Choosing N-representability conditions beyond P, Q and G: H₇⁻ on a square lattice with spacing 2.40 Å

H₇⁻, on the sites (0,1), (1,1), (2,0), (2,1), (2,2), (3,2), (3,3) of a square lattice with spacing 2.40 Å. We keep all 8 electrons, in 7 atom-centred combinations of RHF/cc-pVDZ orbitals. They are 1 = s(H1), 2 = s(H2), 3 = s(H3), 4 = s(H4), 5 = s(H5), 6 = s(H6), 7 = s(H7).

H = Σ h_pq E_pq + ½ Σ (pq|rs)(E_pq E_rs − δ_qr E_ps), where E_pq = a_p†a_q + b_p†b_q, and a and b annihilate up and down electrons. Our bounds are for this finite model, defined by these rounded integrals, with h_pq = h_qp, (pq|rs) = (qp|rs) = (rs|pq) and all others zero. Repulsion integrals under 2 were replaced by their mean field. All energies are in millihartree.
h11 = −1151, h22 = −1409, h33 = −1245, h44 = −1505, h55 = −1448, h66 = −1349, h77 = −1176, h12 = −26, h13 = −1, h14 = −2, h15 = −1, h23 = −6, h24 = −28, h25 = −6, h26 = 2, h27 = 1, h34 = −22, h35 = −6, h37 = 3, h45 = −25, h46 = −7, h47 = −1, h56 = −29, h57 = −12, h67 = −28
(11|11) = 588, (11|22) = 230, (11|33) = 100, (11|44) = 112, (11|55) = 100, (11|66) = 70, (11|77) = 62, (22|22) = 619, (22|33) = 156, (22|44) = 217, (22|55) = 155, (22|66) = 98, (22|77) = 78, (33|33) = 566, (33|44) = 225, (33|55) = 115, (33|66) = 99, (33|77) = 72, (44|44) = 612, (44|55) = 222, (44|66) = 155, (44|77) = 100, (55|55) = 579, (55|66) = 220, (55|77) = 156, (66|66) = 610, (66|77) = 227, (77|77) = 580
(12|12) = 5, (24|24) = 2, (34|34) = 4, (45|45) = 3, (56|56) = 3, (67|67) = 5
(11|12) = −17, (11|13) = 4, (11|14) = 4, (11|15) = 3, (11|17) = −2, (11|23) = −2, (11|24) = −4, (11|25) = −2, (22|12) = −20, (22|14) = 2, (22|23) = −4, (22|24) = −10, (22|25) = −3, (33|13) = 3, (33|23) = −2, (33|24) = 2, (33|34) = −12, (33|35) = 10, (33|36) = 3, (33|37) = −5, (33|45) = −6, (33|47) = 2, (44|12) = −4, (44|14) = 5, (44|23) = 3, (44|24) = −7, (44|25) = 3, (44|34) = −17, (44|35) = 3, (44|45) = −14, (44|46) = −2, (44|47) = 4, (44|56) = 2, (44|57) = −2, (44|67) = −2, (55|15) = 2, (55|24) = 2, (55|25) = −2, (55|34) = −6, (55|35) = 10, (55|36) = −2, (55|45) = −9, (55|46) = 4, (55|47) = −2, (55|56) = −10, (55|57) = 5, (66|34) = −2, (66|36) = 3, (66|45) = 2, (66|46) = −2, (66|56) = −13, (66|57) = 5, (66|67) = −18, (77|17) = −2, (77|36) = 2, (77|37) = −5, (77|46) = −2, (77|47) = 3, (77|57) = 6, (77|67) = −16

How cheaply can we bound the energy E of the lowest singlet to within 2? The variational 2-RDM (two-electron reduced density matrix) lower bound, or bootstrap, is a semidefinite program. Its unknowns are the one- and two-body moments (expectation values), and it minimizes ⟨H⟩ under conditions that the true state meets. The moments that it finds, the minimizer, need not be those of any state. They can be taken real, and averaged over spin rotations. We start with the sum rules ⟨N⟩ = 8, ⟨E_pq N⟩ = 8⟨E_pq⟩ and ⟨S²⟩ = 0, and with ⟨O†O⟩ ≥ 0 for every O that removes two electrons (the P condition), adds two (Q) or moves one (G). At each step we try further conditions, going on to larger ones, up to a limit, if none gains much. We shortlist them by their results, and from that list keep the cheapest that meets the target, or else the cheapest that gains at least half as much as the best.

For orbital 1, say, α1 = a1†a1, β1 = b1†b1, α1′ = 1 − α1, n1 = E11, m1 = 2 − n1, q1 = n1 − 1, S1 is its spin, and s1 projects on single occupation. A configuration lists the number of electrons in each orbital. The upper bound comes from a trial state, here the lowest singlet eigenvector, at −6396.21. Its main configurations, with their weights rounded down, are 1111211 21.7%, 1121111 18.8%, 1112111 17.2%, 1111121 8.1%, 1111112 6.0%, 1211111 4.8%. Numbers are computed in floating point unless they are called proved. Proved bounds are rounded outwards. Unproved energies and gains can be off by 1 in their last digit, as we round them so that they add up. Working uses the printed numbers, an expectation value given without working uses the unrounded moments, and a 0 may be a small number rounded.

Step 1. P, Q and G give −6443.72, which leaves a gap of 47.51. We show a few of the moments, rounded, in units of 10⁻³. We mostly pick ones that differ a lot from the trial state's, or that a test below depends on.
moment | meaning | trial state | minimizer
q1 | excess electrons in s(H1) | 76 | 138
q2 | excess electrons in s(H2) | 33 | 99
q6 | excess electrons in s(H6) | 79 | 143
s5 | s(H5) singly occupied | 685 | 819
S2·S4 | spin correlation of s(H2) and s(H4) | −54 | −187
S5·S6 | spin correlation of s(H5) and s(H6) | −89 | −244
E42 | an electron from s(H2) to s(H4) | 227 | 277
Against the trial state, the minimizer changes the terms of H that move no electrons by −55.9. Among the others, it saves most on moving an electron from s(H2) to s(H4) (−5.1), then an electron from s(H5) to s(H6) (−4.2), then an electron from s(H1) to s(H2) (−1.8).

Erdahl's T1 condition is ⟨O†O + OO†⟩ ≥ 0 for any sum O of products of three annihilators. The three-body terms cancel. T2 is like T1, but for products of a creator followed by two annihilators. The negative eigenvalues of the whole T1 matrix, over spin orbitals, add up to −2578 in those units, with most weight on products of the orbitals 345 (4%), 334 (3%), 567 (3%) and 344 (3%). Those of T2 add up to −12102, led by 3†45 (2%), 5†34 (2%), 4†34 (1%) and 4†45 (1%).

To find the numbered tests, we scan thousands of simple inequalities at the minimizer, and pick a few that it breaks, favouring short ones with a large estimated gain.

(1) X = q5 + q6 + q7, the electrons in s(H5), s(H6) and s(H7) less 3, takes integer values, so X² ≥ X.
⟨X⟩ = ⟨q5 + q6 + q7⟩ = 168 + 143 + 149 = 460
⟨X²⟩ = ⟨3 − s5 − s6 − s7 + 2 q5q6 + 2 q5q7 + 2 q6q7⟩ = 3000 − 819 − 822 − 838 + 2(−34) + 2(−3) + 2(−62) = 323
⟨½X(X − 1)⟩ = ½(323) − ½(460) = −68.5, which is impossible. The trial state gives 5.5.

(2) X = q1 + q2, the electrons in s(H1) and s(H2) less 2, takes integer values, so X² ≥ X.
⟨X⟩ = ⟨q1 + q2⟩ = 138 + 99 = 237
⟨X²⟩ = ⟨2 − s1 − s2 + 2 q1q2⟩ = 2000 − 846 − 853 + 2(−69) = 163
⟨½X(X − 1)⟩ = ½(163) − ½(237) = −37, which is impossible. The trial state gives 1.9.

Braces limit O to some orbitals. Three sets in braces give the orbitals for each of O's three factors. Doublet or quartet limits O to that spin. We can ask that a few orbitals have a positive reduced density matrix, with only the electron numbers and spins that the other orbitals can complete. Its higher moments are new unknowns, shared with any other condition on those orbitals.
A condition's cost is its number of Lagrange multipliers: one for an equation or inequality, and r(r + 1)/2 for each spin block with r rows, which makes 3724 for P, Q and G. Its least eigenvalue is that of its matrix at the current minimizer, in the moments' units, with a row for each distinct product of operators. Its gain is the rise in the bound when we add it and solve again. A density matrix has a row for each allowed state. Higher moments are chosen to make the least eigenvalue as large as possible, even where kept conditions share them.
To search for good orbitals for a type of condition, we estimate the gains of many choices, solve with up to three of the most promising, and list the best. Other candidates may just take the orbitals of a numbered test. In all we solve with 15 conditions, and list 7.
condition | cost | least eigenvalue | gain
(2) alone | 1 | – | 1.86
density matrix of {1,2} | 15 | −14 | 7.48
density matrix of {5,6,7} | 105 | −5.5 | 16.59
doublet T2 on {3,5}†{3,4,5}{3,4,5} | 171 | −42 | 2.13
T2 on {3,5}†{3,4,5}{3,4,5} | 192 | −42 | 2.13
T1 on {1,2,6,7} | 220 | −59 | 17.39
quartet T2 on {1,2,3,4} | 300 | −37 | 1.07
We keep the density matrix of {5,6,7}, and the gap falls to 30.92.

Step 2.
moment | meaning | trial state | minimizer
s3 | s(H3) singly occupied | 720 | 796
s5 | s(H5) singly occupied | 685 | 784
S1·S7 | spin correlation of s(H1) and s(H7) | −8 | −105
E42 | an electron from s(H2) to s(H4) | 227 | 263
E21m1 | an electron from s(H1) to s(H2), times holes in s(H1) | 176 | 92

The negative eigenvalues of T1 add up to −2538, led by 345 (5%), 234 (4%), 134 (3%) and 122 (3%). Those of T2 add up to −13397, led by 3†45 (1%), 4†34 (1%), 5†34 (1%) and 4†45 (1%).

(3) X = q1 + q2 + q3, the electrons in s(H1), s(H2) and s(H3) less 3, takes integer values, so X² ≥ X.
⟨X⟩ = ⟨q1 + q2 + q3⟩ = 146 + 91 + 195 = 432
⟨X²⟩ = ⟨3 − s1 − s2 − s3 + 2 q1q2 + 2 q1q3 + 2 q2q3⟩ = 3000 − 840 − 860 − 796 + 2(−74) + 2(30) + 2(−18) = 380
⟨½X(X − 1)⟩ = ½(380) − ½(432) = −26, which is impossible. The trial state gives 14.9. Mixing in 26/40.9 ≈ 64% of the trial state would repair it, so alone it can close at most that much of the gap.

(4) This tests the amplitude for moving an electron from s(H4) to s(H5) with the T2 operators u = b3†a5b5, v = a3†a4a5 and w = b3†a4b4, writing (u,v) for ⟨u†v + vu†⟩.
(u,u) = ⟨β3′α5β5 + β3α5′β5′⟩ = ⟨β3 − β3α5 − β3β5 + α5β5⟩ = 597 − 421 − 291 + 203 = 88
(v,v) = ⟨α3′α4α5 + α3α4′α5′⟩ = ⟨α3 − α3α4 − α3α5 + α4α5⟩ = 597 − 233 − 291 + 249 = 322
(w,w) = ⟨β3′α4β4 + β3α4′β4′⟩ = ⟨β3 − β3α4 − β3β4 + α4β4⟩ = 597 − 420 − 233 + 180 = 124
(u,v) = ⟨−a3†b5†b3a4⟩ = 139
(u,w) = ⟨a5†b5†b4a4⟩ = 14
(v,w) = ⟨a5†b3†b4a3⟩ = −139
For O = 3u − 2v − 2w, (O,O) = 9(88) + 4(322) + 4(124) − 12(139) − 12(14) + 8(−139) = −372, which is impossible. The trial state gives 765. So alone it can close at most 372/1137 ≈ 33% of the gap.

(5) This tests the amplitude for moving an electron from s(H1) to s(H2) with the T1 operators u = a1b1a2 and v = a1a2b2.
(u,u) = ⟨α1β1α2 + α1′β1′α2′⟩ = ⟨1 − α1 − β1 − α2 + α1β1 + α1α2 + β1α2⟩ = 1000 − 573 − 573 − 546 + 153 + 136 + 446 = 43
(v,v) = ⟨α1α2β2 + α1′α2′β2′⟩ = ⟨1 − α1 − α2 − β2 + α1α2 + α1β2 + α2β2⟩ = 1000 − 573 − 546 − 546 + 136 + 446 + 116 = 33
(u,v) = ⟨b2†b1 − b2†b1α1 − b2†b1α2⟩ = 229 − 183 − 142 = −96
For O = u + v, (O,O) = 43 + 33 + 2(−96) = −116, which is impossible. The trial state gives 2.8.

T2′ extends T2 by letting each of its two squares add its own single annihilators, on any of the same orbitals, to O.
We solve with 19 conditions, and list 10.
condition | cost | least eigenvalue | gain
(4) alone | 1 | – | 0.26
(3) alone | 1 | – | 0.66
T1 on {1,2} | 3 | −59 | 7.91
(4) with any coefficients | 6 | −22 | 0.28
(3) for every choice of orbitals | 35 | – | 2.25
T1 on {1,2,4} | 37 | −62 | 9.35
doublet T2 on {3,4,5}†{3,4}{3,4} | 78 | −36 | 1.50
T2′ on {3,5}†{3,4}{3,4,5} | 274 | −45 | 3.78
quartet T2 on {1,2,3,4} | 300 | −44 | 1.49
T2 on {3,4,5}†{3,5}{3,4,5} | 345 | −42 | 2.20
We keep T1 on {1,2}, and the gap falls to 23.01.

Step 3.
moment | meaning | trial state | minimizer
s3 | s(H3) singly occupied | 720 | 780
q3q5 | excess electrons in s(H3) times excess electrons in s(H5) | 21 | 57
S1·S7 | spin correlation of s(H1) and s(H7) | −8 | −113
S2·S4 | spin correlation of s(H2) and s(H4) | −54 | −158
E42 | an electron from s(H2) to s(H4) | 227 | 294

The negative eigenvalues of T1 add up to −2547, led by 345 (5%), 127 (3%), 124 (3%) and 334 (3%). Those of T2 add up to −13439, led by 3†45 (1%), 5†34 (1%), 1†24 (1%) and 4†34 (1%).

(6) This tests the amplitude for moving an electron from s(H3) to s(H4) with the T2 operators u = b5†a3b3, v = b4†a3b3, w = a5†a3a4 and x = b5†a4b4.
(u,u) = ⟨α3β3β5′ + α3′β3′β5⟩ = ⟨β5 + α3β3 − α3β5 − β3β5⟩ = 81
(v,v) = ⟨α3β3β4′ + α3′β3′β4⟩ = ⟨β4 + α3β3 − α3β4 − β3β4⟩ = 131
(w,w) = ⟨α3α4α5′ + α3′α4′α5⟩ = ⟨α5 + α3α4 − α3α5 − α4α5⟩ = 288
(x,x) = ⟨α4β4β5′ + α4′β4′β5⟩ = ⟨β5 + α4β4 − α4β5 − β4β5⟩ = 136
(u,v) = ⟨b5†b4 − b5†b4α3 − b5†b4β3⟩ = −100
(u,w) = ⟨a4†b5†b3a5⟩ = −121
(u,x) = ⟨a4†b4†b3a3⟩ = 13
(v,w) = ⟨a5†b3†b4a4⟩ = 57
(v,x) = 0
(w,x) = ⟨−a5†b4†b5a3⟩ = 121
For O = 2u + v + w − x, (O,O) = 4(81) + 131 + 288 + 136 + 4(−100) + 4(−121) − 4(13) + 2(57) − 2(0) − 2(121) = −185, which is impossible. The trial state gives 164. So alone it can close at most 185/349 ≈ 53% of the gap.

(7) This tests the amplitude for moving an electron from s(H3) to s(H4) with the T1 operators u = a3b3a4, v = a3a4b4 and w = a3b3a5.
(u,u) = ⟨α3β3α4 + α3′β3′α4′⟩ = ⟨1 − α3 − β3 − α4 + α3β3 + α3α4 + β3α4⟩ = 89
(v,v) = ⟨α3α4β4 + α3′α4′β4′⟩ = ⟨1 − α3 − α4 − β4 + α3α4 + α3β4 + α4β4⟩ = 90
(w,w) = ⟨α3β3α5 + α3′β3′α5′⟩ = ⟨1 − α3 − β3 − α5 + α3β3 + α3α5 + β3α5⟩ = 138
(u,v) = ⟨b4†b3 − b4†b3α3 − b4†b3α4⟩ = −114
(u,w) = ⟨−a5†a4 + a5†a4α3 + a5†a4β3⟩ = 100
(v,w) = ⟨−a5†b3†b4a4⟩ = −57
For O = 3u + 2v − w, (O,O) = 9(89) + 4(90) + 138 + 12(−114) − 6(100) − 4(−57) = −441, which is impossible. The trial state gives 107.

The Brillouin conditions are ⟨[H, E_pq]⟩ = 0, which holds in any eigenstate.
We solve with 21 conditions, and list 11.
condition | cost | least eigenvalue | gain
(6) alone | 1 | – | 0.41
(6) with any coefficients | 10 | −27 | 0.47
T1 on {3}{3,4}{4,5} | 16 | −34 | 3.01
Brillouin conditions | 21 | – | 0.31
T1 on {3,4,5} | 37 | −37 | 4.98
T1 on {1,2,4} | 37 | −25 | 1.44
T2 on {3,4,5}†{3,5}{3,5} | 84 | −29 | 1.04
density matrix of {3,4,5} | 105 | −3.6 | 7.76
(7) for every choice of orbitals | 210 | – | 3.39
doublet T2 on {3,5,7}†{4,5}{3,4,5} | 300 | −50 | 2.64
quartet T2 on {1,2,3,4} | 300 | −28 | 0.91
The last addition has cut the gain of T1 on {1,2,4} from 9.35 to 1.44. We keep T1 on {3,4,5}, and the gap falls to 18.03.

Step 4.
moment | meaning | trial state | minimizer
q2q4 | excess electrons in s(H2) times excess electrons in s(H4) | −21 | −44
S2·S4 | spin correlation of s(H2) and s(H4) | −54 | −186
S5·S6 | spin correlation of s(H5) and s(H6) | −89 | −185
E42 | an electron from s(H2) to s(H4) | 227 | 347
E42n4 | an electron from s(H2) to s(H4), times electrons in s(H4) | 161 | 256
Against the trial state, the minimizer changes the terms of H that move no electrons by −9.2. Among the others, it saves most on moving an electron from s(H2) to s(H4) (−10.5), then an electron from s(H5) to s(H6) (−3.9).

The negative eigenvalues of T1 add up to −1843, led by 124 (4%), 127 (3%), 123 (3%) and 234 (3%). Those of T2 add up to −9441, led by 1†24 (2%), 4†12 (1%), 2†14 (1%) and 2†24 (1%).

(8) This tests the amplitude for moving an electron from s(H2) to s(H4) with the T1 operators u = a2b2a4, v = a2a4b4, w = a1b1a4 and x = a2b2a3.
(u,u) = ⟨α2β2α4 + α2′β2′α4′⟩ = ⟨1 − α2 − β2 − α4 + α2β2 + α2α4 + β2α4⟩ = 51
(v,v) = ⟨α2α4β4 + α2′α4′β4′⟩ = ⟨1 − α2 − α4 − β4 + α2α4 + α2β4 + α4β4⟩ = 97
(w,w) = ⟨α1β1α4 + α1′β1′α4′⟩ = ⟨1 − α1 − β1 − α4 + α1β1 + α1α4 + β1α4⟩ = 88
(x,x) = ⟨α2β2α3 + α2′β2′α3′⟩ = ⟨1 − α2 − β2 − α3 + α2β2 + α2α3 + β2α3⟩ = 60
(u,v) = ⟨b4†b2 − b4†b2α2 − b4†b2α4⟩ = −76
(u,w) = ⟨a2†b2†b1a1⟩ = 24
(u,x) = ⟨−a4†a3 + a4†a3α2 + a4†a3β2⟩ = −8
(v,w) = ⟨−a2†b4†b1a1⟩ = 14
(v,x) = ⟨−a4†b4†b2a3⟩ = −15
(w,x) = 0
For O = 4u + 3v − w + x, (O,O) = 16(51) + 9(97) + 88 + 60 + 24(−76) − 8(24) + 8(−8) − 6(14) + 6(−15) − 2(0) = −417, which is impossible. The trial state gives 599.

We solve with 24 conditions, and list 12.
condition | cost | least eigenvalue | gain
(8) with any coefficients | 10 | −16 | 0.62
Brillouin conditions | 21 | – | 0.64
doublet T2 on {1,2,4}†{1,2}{1,2} | 78 | −25 | 0.63
T2 on {1,2,4}†{1,2}{1,2} | 84 | −25 | 0.65
doublet T1 on {1,2,3,4} | 210 | −37 | 3.29
T1 on {1,2,3,4} | 220 | −37 | 3.29
T1 on {2,3,4,5} | 220 | −30 | 3.00
T2′ on {2,4}†{1,4}{1,2,4} | 274 | −41 | 1.37
density matrices of {1,2,4}, {3,4,5}, {3,5,6} and {3,5,7} | 420 | −3.5 | 7.97
T2′ on {1,2,4} | 606 | −48 | 2.50
doublet T1 on {1,2,3,4,5} | 820 | −52 | 6.73
T1 on {1,2,3,4,5} | 875 | −52 | 6.73
The last addition has raised the gain of the Brillouin conditions from 0.31 to 0.64. We keep the density matrices of {1,2,4}, {3,4,5}, {3,5,6} and {3,5,7}, and the gap falls to 10.06.

Step 5. The unit is now 10⁻⁴.
moment | meaning | trial state | minimizer
q1q7 | excess electrons in s(H1) times excess electrons in s(H7) | 16 | −297
S1·S7 | spin correlation of s(H1) and s(H7) | −82 | −733
S2·S7 | spin correlation of s(H2) and s(H7) | 51 | 757
E42 | an electron from s(H2) to s(H4) | 2273 | 2753
E63q7 | an electron from s(H3) to s(H6), times excess electrons in s(H7) | −269 | −660

The negative eigenvalues of T1 add up to −19727, led by 127 (5%), 567 (4%), 267 (4%) and 123 (4%). Those of T2 add up to −99542, led by 7†56 (1%), 7†12 (1%), 3†12 (1%) and 4†67 (1%).

(9) This tests the amplitude for moving an electron from s(H6) to s(H7) with the T1 operators u = a6a7b7, v = a6b6a7, w = a3a7b7 and x = a4a7b7.
(u,u) = ⟨α6α7β7 + α6′α7′β7′⟩ = ⟨1 − α6 − α7 − β7 + α6α7 + α6β7 + α7β7⟩ = 501
(v,v) = ⟨α6β6α7 + α6′β6′α7′⟩ = ⟨1 − α6 − β6 − α7 + α6β6 + α6α7 + β6α7⟩ = 619
(w,w) = ⟨α3α7β7 + α3′α7′β7′⟩ = ⟨1 − α3 − α7 − β7 + α3α7 + α3β7 + α7β7⟩ = 769
(x,x) = ⟨α4α7β7 + α4′α7′β7′⟩ = ⟨1 − α4 − α7 − β7 + α4α7 + α4β7 + α7β7⟩ = 945
(u,v) = ⟨b7†b6 − b7†b6α6 − b7†b6α7⟩ = −530
(u,w) = ⟨−a6†a3 + a6†a3α7 + a6†a3β7⟩ = −330
(u,x) = ⟨−a6†a4 + a6†a4α7 + a6†a4β7⟩ = 208
(v,w) = ⟨−a3†b7†b6a6⟩ = 133
(v,x) = ⟨−a4†b7†b6a6⟩ = −50
(w,x) = ⟨−a4†a3 + a4†a3α7 + a4†a3β7⟩ = 396
For O = 3u + 2v + w − x, (O,O) = 9(501) + 4(619) + 769 + 945 + 12(−530) + 6(−330) − 6(208) + 4(133) − 4(−50) − 2(396) = −949, which is impossible. The trial state gives 736.

(10) X = q1 + q6 + q7, the electrons in s(H1), s(H6) and s(H7) less 3, takes integer values, so X² ≥ X.
⟨X⟩ = ⟨q1 + q6 + q7⟩ = 1010 + 922 + 1209 = 3141
⟨X²⟩ = ⟨3 − s1 − s6 − s7 + 2 q1q6 + 2 q1q7 + 2 q6q7⟩ = 30000 − 8655 − 8255 − 8492 + 2(−84) + 2(−297) + 2(−507) = 2822
⟨½X(X − 1)⟩ = ½(2822) − ½(3141) = −159.5, which is impossible. The trial state gives 248. So alone it can close at most 159.5/407.5 ≈ 39% of the gap.

We solve with 41 conditions, and list 12. From a long list like this one we also drop some at random, but never the best of all.
condition | cost | least eigenvalue | gain
(10) alone | 1 | – | 0.21
(9) with any coefficients | 10 | −69 | 0.09
Brillouin conditions | 21 | – | 0.27
(10) for every choice of orbitals | 35 | – | 0.25
T1 on {3,4,6,7} | 220 | −317 | 0.46
doublet T1 on {1,2,3,4,5} | 820 | −401 | 1.42
T2 on {1,3,4,6,7}†{1,3}{1,2,4} | 1865 | −358 | 0.26
T1 on {2,3,4,5,6,7} | 2695 | −480 | 3.03
quartet T2 on {3,4,5,7}†{1,3,4,5,6,7}{2,3,4,5,6,7} | 3570 | −377 | 1.57
doublet T1 | 6328 | −597 | 5.21
all of T1 | 6958 | −597 | 5.23
T2′ on {1,2,3,4,5,7}†{1,2,3,6}{1,2,3,7} | 13458 | −686 | 1.79
We keep T1 on {2,3,4,5,6,7}, and the gap falls to 7.03.

Step 6.
moment | meaning | trial state | minimizer
S1·S7 | spin correlation of s(H1) and s(H7) | −82 | −837
S2·S7 | spin correlation of s(H2) and s(H7) | 51 | 457
S5·S6 | spin correlation of s(H5) and s(H6) | −890 | −1575
E42 | an electron from s(H2) to s(H4) | 2273 | 2684
E65 | an electron from s(H5) to s(H6) | 3008 | 3319

The negative eigenvalues of T1 add up to −12273, led by 127 (5%), 123 (5%), 167 (5%) and 124 (4%). Those of T2 add up to −59459, led by 1†67 (2%), 6†12 (1%), 7†12 (1%) and 3†12 (1%).

We solve with 11 conditions, and list 8.
condition | cost | least eigenvalue | gain
density matrix of {1,2,6,7} | 902 | −6.3 | 1.47
T2 on {1,2,4,6,7}†{1,2,6,7}{1,2,6,7} | 3705 | −219 | 0.26
T2′ on {1,2,4,6,7}†{1,2,7}{1,2,6,7} | 4120 | −281 | 0.72
all of T1 | 6958 | −488 | 2.20
quartet T2 on {2,3,4,5,6,7}†{1,3,4,5,6,7}{2,3,4,5,6,7} | 8001 | −295 | 1.37
doublet T2 on {1,2,3,4,5,6,7}†{1,2,3,7}{1,2,3,6,7} | 14196 | −489 | 1.27
T2 on {1,2,3,6,7}†{1,2,3,5,6,7}{1,2,3,4,5,6,7} | 34485 | −571 | 1.84
doublet T2 on {1,2,3,5,6,7}†{2,3,4,5,6,7}{1,2,3,4,5,6,7} | 41616 | −660 | 3.13
We keep all of T1, and the gap falls to 4.83.

Step 7.
moment | meaning | trial state | minimizer
S1·S7 | spin correlation of s(H1) and s(H7) | −82 | −572
S2·S4 | spin correlation of s(H2) and s(H4) | −540 | −974
S5·S6 | spin correlation of s(H5) and s(H6) | −890 | −1413
E42 | an electron from s(H2) to s(H4) | 2273 | 2584
E65 | an electron from s(H5) to s(H6) | 3008 | 3251
Against the trial state, the minimizer changes the terms of H that move no electrons by −2.7. Among the others, it saves most on moving an electron from s(H2) to s(H4) (−2.4), then an electron from s(H5) to s(H6) (−1.7).

We solve with 3 conditions, and list 2.
condition | cost | least eigenvalue | gain
Brillouin conditions | 21 | – | 0.07
density matrix of {4,5,6,7} | 902 | −2.4 | 1.23
We keep the density matrix of {4,5,6,7}, and the gap falls to 3.60.

Step 8.
moment | meaning | trial state | minimizer
S1·S4 | spin correlation of s(H1) and s(H4) | −213 | 32
S1·S7 | spin correlation of s(H1) and s(H7) | −82 | −422
S2·S4 | spin correlation of s(H2) and s(H4) | −540 | −964
E42 | an electron from s(H2) to s(H4) | 2273 | 2571
E65 | an electron from s(H5) to s(H6) | 3008 | 3210

The negative eigenvalues of T2 add up to −8050, led by 2†12 (2%), 4†34 (2%), 1†12 (2%) and 2†11 (2%).

condition | cost | least eigenvalue | gain
Brillouin conditions | 21 | – | 0.05
T2′ on {1,2,3,4,5,6}†{1,2,3,4,5,7}{1,2,3,4,5,6,7} | 53754 | −283 | 2.63
We keep T2′ on {1,2,3,4,5,6}†{1,2,3,4,5,7}{1,2,3,4,5,6,7}, and the gap falls to 0.97.

These eight additions cost 64874, and meet the target. Leaving out each addition in turn would lose 0.00, 0.00, 0.00, 0.24, 0.00, 0.12, 0.36 and 2.63. So all of T1, the costliest that the target can spare, could now be dropped, which would save 6958 and leave a gap of 1.09. For comparison, P, Q and G would leave 7.98 with all of T1 at a cost of 6958, or 8.25 with all of T2′ at a cost of 74781.

For the conditions that we kept, the Lagrange multipliers write H as a constant plus terms with nonnegative expectation values (a sum-of-squares certificate, too long to print). Rounding them and the trial state, checking in exact arithmetic and rounding the result outwards proves −6397.19 ≤ E ≤ −6396.21.
Evaluating the certificate in the trial state shows where the remaining gap is, rounded so as to add up: 0.08 in Q, 0.07 in the density matrices of {1,2,4}, {3,4,5}, {3,5,6} and {3,5,7}, 0.15 in all of T1, 0.09 in the density matrix of {4,5,6,7} and 0.58 in T2′ on {1,2,3,4,5,6}†{1,2,3,4,5,7}{1,2,3,4,5,6,7}. The other conditions have under 0.01 each.